Closing an energy window from both sides: 10 electrons in 8 orbitals of malonaldehyde enol with its C4–O5 bond stretched to 2.60 Å

Malonaldehyde enol (C₃H₄O₂, SMILES O=C/C=C\O, with its heavy atoms numbered from the left), with its C4–O5 bond stretched from 1.33 to 2.60 Å. Bond lengths in Å: C3–C4 1.34; C4–H8 1.08. We keep 10 electrons in 8 localized RHF/6-31G orbitals, and freeze the other 28. Filled in the mean field: 1 = sp(O5), 2 = σ(C4–H8), 3 = σ(C4–O5), 4 = p(O5), 5 = π(C3–C4). Empty: 6 = π*(C3–C4), 7 = σ*(C4–O5), 8 = σ*(C4–H8).

H = Σ h_pq E_pq + ½ Σ (pq|rs)(E_pq E_rs − δ_qr E_ps), where E_pq = a_p†a_q + b_p†b_q, and a and b annihilate up and down electrons. Our bounds are for this finite model, defined by these rounded integrals, with h_pq = h_qp, (pq|rs) = (qp|rs) = (rs|pq) and all others zero. Repulsion integrals under 12 were replaced by their mean field. All energies are in millihartree.
h11 = −4806, h22 = −3523, h33 = −3905, h44 = −4285, h55 = −2794, h66 = −2626, h77 = −3657, h88 = −2543, h12 = −11, h13 = −127, h17 = 93, h23 = −86, h27 = −47, h28 = −306, h37 = 447, h38 = 108, h45 = −7, h46 = −50, h56 = 433, h78 = −193
(11|11) = 873, (11|22) = 190, (11|33) = 523, (11|44) = 735, (11|55) = 165, (11|66) = 172, (11|77) = 412, (11|88) = 185, (22|22) = 699, (22|33) = 289, (22|44) = 183, (22|55) = 367, (22|66) = 410, (22|77) = 405, (22|88) = 644, (33|33) = 483, (33|44) = 505, (33|55) = 250, (33|66) = 267, (33|77) = 444, (33|88) = 277, (44|44) = 775, (44|55) = 167, (44|66) = 172, (44|77) = 398, (44|88) = 180, (55|55) = 444, (55|66) = 460, (55|77) = 338, (55|88) = 347, (66|66) = 498, (66|77) = 370, (66|88) = 385, (77|77) = 503, (77|88) = 383, (88|88) = 650
(13|13) = 69, (14|14) = 123, (17|17) = 44, (23|23) = 17, (25|25) = 22, (26|26) = 34, (27|27) = 33, (28|28) = 157, (34|34) = 24, (37|37) = 186, (38|38) = 15, (47|47) = 15, (56|56) = 140, (58|58) = 12, (67|67) = 16, (68|68) = 19, (78|78) = 24
(11|23) = 18, (11|27) = 12, (11|28) = 16, (11|37) = −226, (11|38) = −37, (11|46) = 16, (11|56) = −28, (11|78) = 36, (22|13) = 13, (22|17) = −14, (22|23) = −23, (22|27) = −17, (22|28) = 25, (22|37) = 131, (22|38) = 42, (22|56) = −121, (22|78) = −16, (33|13) = 25, (33|17) = −20, (33|23) = 22, (33|27) = 19, (33|28) = 46, (33|37) = −84, (33|38) = −21, (33|56) = −55, (33|78) = 21, (44|23) = 17, (44|28) = 17, (44|37) = −213, (44|38) = −37, (44|46) = 17, (44|56) = −26, (44|78) = 33, (55|17) = −12, (55|28) = 69, (55|37) = 100, (55|78) = −25, (66|17) = −14, (66|28) = 87, (66|37) = 115, (66|78) = −24, (77|13) = 17, (77|17) = −19, (77|23) = 20, (77|27) = 16, (77|28) = 92, (77|37) = 31, (77|56) = −88, (88|13) = 12, (88|17) = −13, (88|23) = −26, (88|27) = −15, (88|28) = −23, (88|37) = 119, (88|38) = 44, (88|56) = −107, (88|78) = −18
(13|17) = −54, (23|27) = 22, (23|28) = 24, (23|78) = 13, (25|26) = −26, (25|58) = 14, (25|68) = −18, (26|58) = −17, (26|68) = 23, (27|78) = 22, (28|37) = 43, (28|38) = −16, (28|56) = −41, (34|47) = −18, (37|38) = 23, (37|56) = −39, (37|78) = −22, (57|67) = −12, (58|68) = −15

We want a narrow window on the energy E of the lowest singlet. Is the lower bound or the trial state more at fault? The variational 2-RDM (two-electron reduced density matrix) lower bound, or bootstrap, is a semidefinite program. Its unknowns are the one- and two-body moments (expectation values), and it minimizes ⟨H⟩ under conditions that the true state meets. The moments that it finds, the minimizer, need not be those of any state. They can be taken real, and averaged over spin rotations and the changes of orbitals' signs that leave H unchanged. We start with the sum rules ⟨N⟩ = 10, ⟨E_pq N⟩ = 10⟨E_pq⟩ and ⟨S²⟩ = 0, and with ⟨O†O⟩ ≥ 0 for every O that removes two electrons (the P condition), adds two (Q) or moves one (G). At each step we try further conditions, going on to larger ones, up to a limit, if none gains much. We shortlist them by their results, and from that list keep the cheapest that gains at least nine tenths as much as the best. We then try some larger trial states, and take the smallest that would gain more than that condition did. As if full CI were out of reach, we allow at most 999 coefficients.

For orbital 1, say, α1 = a1†a1, β1 = b1†b1, α1′ = 1 − α1, n1 = E11, m1 = 2 − n1, S1 is its spin, and z1 and s1 project on zero and single occupation. A configuration lists the number of electrons in each orbital. The upper bound comes from a cheap configuration-interaction (CI) trial state, here CI in the configurations 22222000, 22022020, 22220200, 20222002, 22121110, 21122011, 21221101, 02222020 and 22022011, at −22475.759. Its main configurations, with their weights rounded down, are 22222000 86.6%, 22022020 9.0%, 22220200 2.7%, 22022011 0.58%, 20222002 0.57%, 21221101 0.17%. We start from the minimizer's likeliest configuration, and add others, now and later, in order of their gains in perturbation theory. Numbers are computed in floating point unless they are called proved. Proved bounds are rounded outwards. Unproved energies and gains can be off by 1 in their last digit, as we round them so that they add up. Working uses the printed numbers, an expectation value given without working uses the unrounded moments, and a 0 may be a small number rounded.

Step 1. P, Q and G give −22504.565, which leaves a gap of 28.806. We show a few of the moments, rounded, in units of 10⁻⁴. We mostly pick ones that differ a lot from the trial state's, or that a test below depends on.
moment | meaning | trial state | minimizer
m3 | holes in σ(C4–O5) | 1950 | 3159
n7 | electrons in σ*(C4–O5) | 1894 | 3098
z2 | σ(C4–H8) empty | 58 | 117
m3n6 | holes in σ(C4–O5) times electrons in π*(C3–C4) | 11 | 481
m5n6 | holes in π(C3–C4) times electrons in π*(C3–C4) | 1136 | 1730
S2·S7 | spin correlation of σ(C4–H8) and σ*(C4–O5) | 1 | 16
E73 | an electron from σ(C4–O5) to σ*(C4–O5) | 0 | 1077
Against the trial state, the minimizer changes the terms of H that move no electrons by +59.67. Among the others, it saves most on moving an electron from σ(C4–O5) to σ*(C4–O5) (−21.15), then a pair from σ(C4–O5) to σ*(C4–O5) (−18.81), then a pair from π(C3–C4) to π*(C3–C4) (−11.40).
With K = n6 + n7 + n8 electrons excited, ⟨K(K − 1)⟩/⟨K⟩ would be 1 for double excitations alone. It is 1.00 in the trial state and 1.26 in the minimizer, whose excitations come in larger bunches.

Erdahl's T1 condition is ⟨O†O + OO†⟩ ≥ 0 for any sum O of products of three annihilators. The three-body terms cancel. T2 is like T1, but for products of a creator followed by two annihilators. The negative eigenvalues of the whole T1 matrix, over spin orbitals, add up to −2026 in those units, with most weight on products of the orbitals 356 (17%), 278 (13%), 256 (6%) and 367 (6%). Those of T2 add up to −9621, led by 7†56 (5%), 3†28 (4%), 6†56 (3%) and 5†37 (3%).

To find the numbered tests, we scan thousands of simple inequalities at the minimizer, and pick a few that it breaks, favouring short ones with a large estimated gain.

(1) X = α3′ + α5′ − α6 takes integer values, so X(X − 1) ≥ 0.
⟨½X(X − 1)⟩ = ⟨α6 + α3′α5′ − α3′α6 − α5′α6⟩ = 447 + 89 − 123 − 441 = −28, which is impossible. The trial state gives 3.6.

(2) The spin of σ*(C4–O5) can couple to σ(C4–H8) only while that holds one electron, and S2·S7 is −¾ in a singlet and ¼ in a triplet. So S2·S7 ≤ ¼ s2.
⟨¼ s2 − S2·S7⟩ = ¼(28) − 16 = −9, which is impossible. The trial state gives 5.7.

Braces limit O to some orbitals. Three sets in braces give the orbitals for each of O's three factors. Doublet or quartet limits O to that spin. We can ask that a few orbitals have a positive reduced density matrix, with only the electron numbers and spins that the other orbitals can complete. Its higher moments are new unknowns, shared with any other condition on those orbitals.
A condition's cost is its number of Lagrange multipliers: one for an equation or inequality, and r(r + 1)/2 for each spin block with r rows, which makes 6304 for P, Q and G. Its least eigenvalue is that of its matrix at the current minimizer, in the moments' units, with a row for each distinct product of operators. Its gain is the rise in the bound when we add it and solve again. A density matrix has a row for each allowed state. Higher moments are chosen to make the least eigenvalue as large as possible, even where kept conditions share them.
To search for good orbitals for a type of condition, we estimate the gains of many choices, solve with up to three of the most promising, and list the best. Other candidates may just take the orbitals of a numbered test. In all we solve with 10 conditions, and list 6.
condition | cost | least eigenvalue | gain
density matrix of {2,7} | 15 | −4.6 | 0.052
T1 on {3,5,6} | 37 | −36 | 0.368
quartet T1 on {2,3,5,6,8} | 55 | −30 | 0.223
density matrix of {3,5,6} | 105 | −2.9 | 0.438
density matrix of {2,3,8} | 105 | −3.8 | 0.556
T2 on {2,6,8}†{5,6}{2,6,8} | 681 | −46 | 1.043
We keep T2 on {2,6,8}†{5,6}{2,6,8}, and the gap falls to 27.763.

We can also lower the upper bound. The trial state has 12 coefficients, one for each spin-adapted configuration, and we try some with more.
trial state | coefficients | fall in energy
CISD (up to two electrons moved from 22222000) | 136 | 10.564
CISDT (up to three electrons moved from 22222000) | 466 | 12.646
CI with at most two singly occupied orbitals | 476 | 15.649
CISDTQ (up to four electrons moved from 22222000) | 901 | 22.471
We move to CISD (up to two electrons moved from 22222000), at −22486.323, and the gap falls to 17.199.

Step 2.
moment | meaning | trial state | minimizer
n7 | electrons in σ*(C4–O5) | 2497 | 3120
m3n6 | holes in σ(C4–O5) times electrons in π*(C3–C4) | 14 | 550
m5n6 | holes in π(C3–C4) times electrons in π*(C3–C4) | 1051 | 1681
n6n7 | electrons in π*(C3–C4) times electrons in σ*(C4–O5) | 13 | 580
E65² | a pair from π(C3–C4) to π*(C3–C4) | −2901 | −3829
⟨K(K − 1)⟩/⟨K⟩ is 1.29, against 0.94 in the trial state.

The negative eigenvalues of T1 add up to −1924, led by 356 (17%), 278 (14%), 357 (9%) and 367 (7%). Those of T2 add up to −8991, led by 7†56 (5%), 3†28 (4%), 5†37 (3%) and 7†37 (3%).

(3) X = α3′ + α5′ + β5′ − α6 − β6 takes integer values, so X(X − 1) ≥ 0.
⟨½X(X − 1)⟩ = ⟨α6 + β6 + α3′α5′ + α3′β5′ − α3′α6 − α3′β6 + α5′β5′ − α5′α6 − β5′α6 − α5′β6 − β5′β6 + α6β6⟩ = 444 + 444 + 107 + 99 − 143 − 132 + 401 − 427 − 413 − 413 − 427 + 409 = −51, which is impossible. The trial state gives 8.5.

(4) This tests the amplitude for moving two electrons from σ(C4–O5) and π*(C3–C4) to π(C3–C4) and σ*(C4–O5) with the T1 operators u = a3b5a6, v = a3a6b6 and w = a5b5a7, writing (u,v) for ⟨u†v + vu†⟩.
(u,u) = ⟨α3β5α6 + α3′β5′α6′⟩ = ⟨α6 + α3′β5′ − α3′α6 − β5′α6⟩ = 444 + 99 − 143 − 413 = −13, which is already impossible
(v,v) = ⟨α3α6β6 + α3′α6′β6′⟩ = ⟨α3′ − α3′α6 − α3′β6 + α6β6⟩ = 1585 − 143 − 132 + 409 = 1719
(w,w) = ⟨α5β5α7 + α5′β5′α7′⟩ = ⟨α7 + α5′β5′ − α5′α7 − β5′α7⟩ = 1560 + 401 − 124 − 109 = 1728
(u,v) = ⟨b6†b5α3′ − b6†b5α6⟩ = 100 − (−53) = 153
(u,w) = ⟨a5†a7†a6a3⟩ = 248
(v,w) = 0
For O = 9u − v − w, (O,O) = 81(−13) + 1719 + 1728 − 18(153) − 18(248) + 2(0) = −4824, which is impossible. The trial state gives 2097. Mixing in 4824/6921 ≈ 70% of the trial state would repair it, so alone it can close at most that much of the gap.

We solve with 12 conditions, and list 8.
condition | cost | least eigenvalue | gain
(4) alone | 1 | – | 0.245
(3) alone | 1 | – | 0.087
T1 on {3,5}{5,6}{6,7} | 88 | −90 | 0.347
density matrix of {2,3,8} | 105 | −3.1 | 0.348
(3) for every choice of orbitals | 168 | – | 0.090
T2 on {3,6,7,8}†{6}{5,6,7} | 246 | −67 | 0.369
T2 on {5,6,7} | 423 | −51 | 0.177
T1 on {2,5,6,7,8} | 875 | −50 | 1.744
We keep T1 on {2,5,6,7,8}, and the gap falls to 15.455.

trial state | coefficients | fall in energy
the same CI with 22020220, 20022022, 21022021, 21021121, 20220202, 22021120, 21120211 and 20122012 added | 146 | 9.907
CISDT (up to three electrons moved from 22222000) | 466 | 2.082
CI with at most two singly occupied orbitals | 476 | 5.085
CISDTQ (up to four electrons moved from 22222000) | 901 | 11.907
We move to the same CI with 22020220, 20022022, 21022021, 21021121, 20220202, 22021120, 21120211 and 20122012 added, at −22496.230, and the gap falls to 5.548.

Step 3.
moment | meaning | trial state | minimizer
n6 | electrons in π*(C3–C4) | 738 | 853
n7 | electrons in σ*(C4–O5) | 2921 | 3090
m5n6 | holes in π(C3–C4) times electrons in π*(C3–C4) | 1417 | 1597
E65² | a pair from π(C3–C4) to π*(C3–C4) | −3566 | −3787
E53E76 | electrons from σ(C4–O5) to π(C3–C4) and from π*(C3–C4) to σ*(C4–O5) | 252 | 685
Against the trial state, the minimizer changes the terms of H that move no electrons by +13.92. Among the others, it saves most on moving a pair from π(C3–C4) to π*(C3–C4) (−3.10), then two electrons from σ(C4–O5) and π(C3–C4) to π*(C3–C4) and σ*(C4–O5) (−3.09), then an electron from σ(C4–O5) to σ*(C4–O5) (−3.07).

The negative eigenvalues of T1 add up to −898, led by 567 (11%), 367 (9%), 356 (8%) and 238 (8%). Those of T2 add up to −4244, led by 3†37 (4%), 7†37 (4%), 3†56 (4%) and 7†56 (3%).

(5) This tests the amplitude for moving two electrons from σ(C4–O5) and π*(C3–C4) to π(C3–C4) and σ*(C4–O5) with the T1 operators u = a5a6b7, v = a5b6a7 and w = a3a6b6.
(u,u) = ⟨α5α6β7 + α5′α6′β7′⟩ = ⟨α5′ − α5′α6 − α5′β7 + α6β7⟩ = 421 − 410 − 63 + 63 = 11
(v,v) = ⟨α5β6α7 + α5′β6′α7′⟩ = ⟨α5′ − α5′β6 − α5′α7 + β6α7⟩ = 421 − 388 − 68 + 63 = 28
(w,w) = ⟨α3α6β6 + α3′α6′β6′⟩ = ⟨α3′ − α3′α6 − α3′β6 + α6β6⟩ = 1575 − 69 − 67 + 390 = 1829
(u,v) = ⟨−a6†b7†b6a7⟩ = 2
(u,w) = ⟨a5†b7†b6a3⟩ = 124
(v,w) = ⟨−a5†a7†a6a3⟩ = −218
For O = 6u − 6v − w, (O,O) = 36(11) + 36(28) + 1829 − 72(2) − 12(124) + 12(−218) = −1015, which is impossible. The trial state gives 1254.

T2′ extends T2 by letting each of its two squares add its own single annihilators, on any of the same orbitals, to O.
We solve with 24 conditions, and list 9. From a long list like this one we also drop some at random, but never the best of all.
condition | cost | least eigenvalue | gain
(5) with any coefficients | 6 | −15 | 0.026
T1 on {3,5,6,7} | 220 | −38 | 0.115
T2 on {3,6,7,8}†{6}{5,6,7} | 246 | −26 | 0.065
density matrix of {2,3,7,8} | 902 | −1.1 | 0.807
T2 on {2,3,7,8} | 2380 | −45 | 0.518
T1 on {1,2,3,5,7,8} | 2695 | −38 | 0.573
T2′ on {2,3,7,8} | 2928 | −50 | 0.597
quartet T2 on {1,2,3,6,7,8}†{2,5,6,7,8}{3,5,6,7,8} | 4095 | −43 | 1.237
T1 on {1,2,3,5,6,7,8} | 6958 | −54 | 1.421
We keep T1 on {1,2,3,5,6,7,8}, and the gap falls to 4.127.

trial state | coefficients | fall in energy
the same CI with 22020211, 22120210 and 20020222 added | 149 | 1.174
the same CI with 22020211, 22120210, 20020222, 21020221, 22021111, 20022220, 12120220 and 20122021 added | 155 | 1.579
multireference CISD (up to two electrons moved from 22222000 or 22022020) | 228 | −0.872
multireference CISD (up to two electrons moved from 22222000, 22022020 or 22220200) | 317 | 1.265
We move to the same CI with 22020211, 22120210, 20020222, 21020221, 22021111, 20022220, 12120220 and 20122021 added, at −22497.809, and the gap falls to 2.548.

Step 4.
moment | meaning | trial state | minimizer
m3m5 | holes in σ(C4–O5) times holes in π(C3–C4) | 259 | 92
m3n6 | holes in σ(C4–O5) times electrons in π*(C3–C4) | 262 | 107
m5n7 | holes in π(C3–C4) times electrons in σ*(C4–O5) | 255 | 110
E73 | an electron from σ(C4–O5) to σ*(C4–O5) | 1072 | 1068
E73E65 | electrons from σ(C4–O5) to σ*(C4–O5) and from π(C3–C4) to π*(C3–C4) | 715 | 947

The negative eigenvalues of T1 add up to −69, led by 468 (21%), 467 (10%), 248 (9%) and 466 (8%). Those of T2 add up to −1093, led by 3†37 (7%), 7†37 (6%), 6†56 (3%) and 2†28 (3%).

We solve with 11 conditions, and list 8.
condition | cost | least eigenvalue | gain
density matrix of {2,5,6,8} | 902 | −0.08 | 0.123
quartet T1 | 1596 | −3.0 | 0.002
quartet T2 on {1,2,3,6,7,8}†{2,5,6,7,8}{3,5,6,7,8} | 4095 | −4.2 | 0.132
T1 on {3,6,7,8}{2,5,6,7,8}{2,3,4,5,7,8} | 5545 | −6.0 | 0.010
T1 on {2,3,4,5,6,7,8} | 6958 | −6.5 | 0.014
quartet T2 on {1,2,4,5,6,7,8}†{2,4,5,6,7,8}{3,4,5,6,7,8} | 10878 | −6.8 | 0.302
quartet T2 on {2,4,5,6,7,8}†{1,3,4,5,6,7,8}{2,3,4,5,6,7,8} | 14196 | −6.8 | 0.329
all of T1 | 15792 | −7.1 | 0.036
We keep quartet T2 on {1,2,4,5,6,7,8}†{2,4,5,6,7,8}{3,4,5,6,7,8}, and the gap falls to 2.246.

trial state | coefficients | fall in energy
the same CI with 21220201, 20121112 and 21121111 added | 163 | 0.226
the same CI with 21220201, 20121112, 21121111, 22120201, 12220210, 10122022, 21022012 and 11122021 added | 169 | 0.383
CISDTQ (up to four electrons moved from 22222000) | 901 | 0.421
We move to the same CI with 21220201, 20121112, 21121111, 22120201, 12220210, 10122022, 21022012 and 11122021 added, at −22498.192, and the gap falls to 1.863.

Step 5.
moment | meaning | trial state | minimizer
m3m5 | holes in σ(C4–O5) times holes in π(C3–C4) | 267 | 69
m3n6 | holes in σ(C4–O5) times electrons in π*(C3–C4) | 270 | 78
m5n7 | holes in π(C3–C4) times electrons in σ*(C4–O5) | 263 | 83
E73E65 | electrons from σ(C4–O5) to σ*(C4–O5) and from π(C3–C4) to π*(C3–C4) | 726 | 923
E82E73 | electrons from σ(C4–H8) to σ*(C4–H8) and from σ(C4–O5) to σ*(C4–O5) | −668 | −768
Against the trial state, the minimizer changes the terms of H that move no electrons by +3.22. Among the others, it saves most on moving two electrons from σ(C4–O5) and π(C3–C4) to π*(C3–C4) and σ*(C4–O5) (−1.54), then two electrons from σ(C4–H8) and σ(C4–O5) to σ*(C4–O5) and σ*(C4–H8) (−0.86), then an electron from π(C3–C4) to π*(C3–C4) (−0.68).

The negative eigenvalues of T1 add up to −13, led by 466 (17%), 377 (14%), 367 (8%) and 378 (7%). Those of T2 add up to −553, led by 3†37 (12%), 7†37 (11%), 6†56 (5%) and 3†33 (3%).

We solve with 6 conditions, and list 5.
condition | cost | least eigenvalue | gain
density matrix of {1,3,7,8} | 902 | −0.03 | 0.017
quartet T1 | 1596 | −0.10 | 0.000
quartet T2 on {2,4,5,6,7,8}†{1,3,4,5,6,7,8}{2,3,4,5,6,7,8} | 14196 | −1.4 | 0.030
all of T1 | 15792 | −1.9 | 0.017
T2 on {1,2,3,4,6,7,8}†{2,3,5,7}{1,3,4,6,7,8} | 58464 | −28 | 0.563
The last addition has cut the gain of quartet T2 on {2,4,5,6,7,8}†{1,3,4,5,6,7,8}{2,3,4,5,6,7,8} from 0.329 to 0.030. We keep T2 on {1,2,3,4,6,7,8}†{2,3,5,7}{1,3,4,6,7,8}, and the gap falls to 1.300.

trial state | coefficients | fall in energy
the same CI with 10222012, 02220220 and 21021112 added | 173 | 0.064
the same CI with 10222012, 02220220, 21021112, 22020202, 20122210, 21120202, 20120212 and 12121120 added | 179 | 0.150
CISDTQ (up to four electrons moved from 22222000) | 901 | 0.038
The condition gained more, so the trial state stays.

Step 6.
moment | meaning | trial state | minimizer
m4 | holes in p(O5) | 1 | 15
m5 | holes in π(C3–C4) | 787 | 815
n6 | electrons in π*(C3–C4) | 793 | 824
E73 | an electron from σ(C4–O5) to σ*(C4–O5) | 1083 | 1082
E73E65 | electrons from σ(C4–O5) to σ*(C4–O5) and from π(C3–C4) to π*(C3–C4) | 726 | 823

The negative eigenvalues of T1 add up to −8, led by 367 (19%), 377 (9%), 288 (6%) and 468 (6%). Those of T2 add up to −238, led by 6†56 (15%), 5†56 (7%), 6†66 (6%) and 3†37 (3%).

We solve with 5 conditions, and list 4.
condition | cost | least eigenvalue | gain
density matrix of {1,3,7,8} | 902 | −0.02 | 0.008
quartet T1 | 1596 | 0.22 | 0.000
quartet T2 on {2,4,5,6,7,8}†{1,3,4,5,6,7,8}{2,3,4,5,6,7,8} | 14196 | −0.52 | 0.006
all of T1 | 15792 | −1.5 | 0.011
We keep all of T1, and the gap falls to 1.289.

trial state | coefficients | fall in energy
the same CI with 10222012, 02220220 and 21021112 added | 173 | 0.064
the same CI with 10222012, 02220220, 21021112, 22020202, 20122210, 21120202, 20120212 and 12121120 added | 179 | 0.150
CISDTQ (up to four electrons moved from 22222000) | 901 | 0.038
We move to the same CI with 10222012, 02220220 and 21021112 added, at −22498.256, and the gap falls to 1.225.

We stop here, as the conditions' gains have become small next to their total so far.

These six additions cost 93648. Leaving out each addition in turn would lose 0.000, 0.000, 0.000, 0.118, 0.557 and 0.011. So T1 on {1,2,3,5,6,7,8}, for one, could now be dropped. For comparison, with the last trial state, P, Q and G would leave 2.065 with all of T1 at a cost of 15792, or 0.492 with all of T2′ at a cost of 164856.

For the conditions that we kept, the Lagrange multipliers write H as a constant plus terms with nonnegative expectation values (a sum-of-squares certificate, too long to print). Rounding them and the trial state, checking in exact arithmetic and rounding the result outwards proves −22499.482 ≤ E ≤ −22498.256.
Evaluating the certificate in the trial state shows where the remaining gap is, rounded so as to add up: 0.057 in P, 0.147 in Q, 0.441 in G, 0.081 in quartet T2 on {1,2,4,5,6,7,8}†{2,4,5,6,7,8}{3,4,5,6,7,8}, 0.284 in T2 on {1,2,3,4,6,7,8}†{2,3,5,7}{1,3,4,6,7,8} and 0.215 in all of T1. The other conditions have under 0.001 each. Full CI, which is affordable here, gives −22498.530, so 0.274 of the gap is the trial state's own error.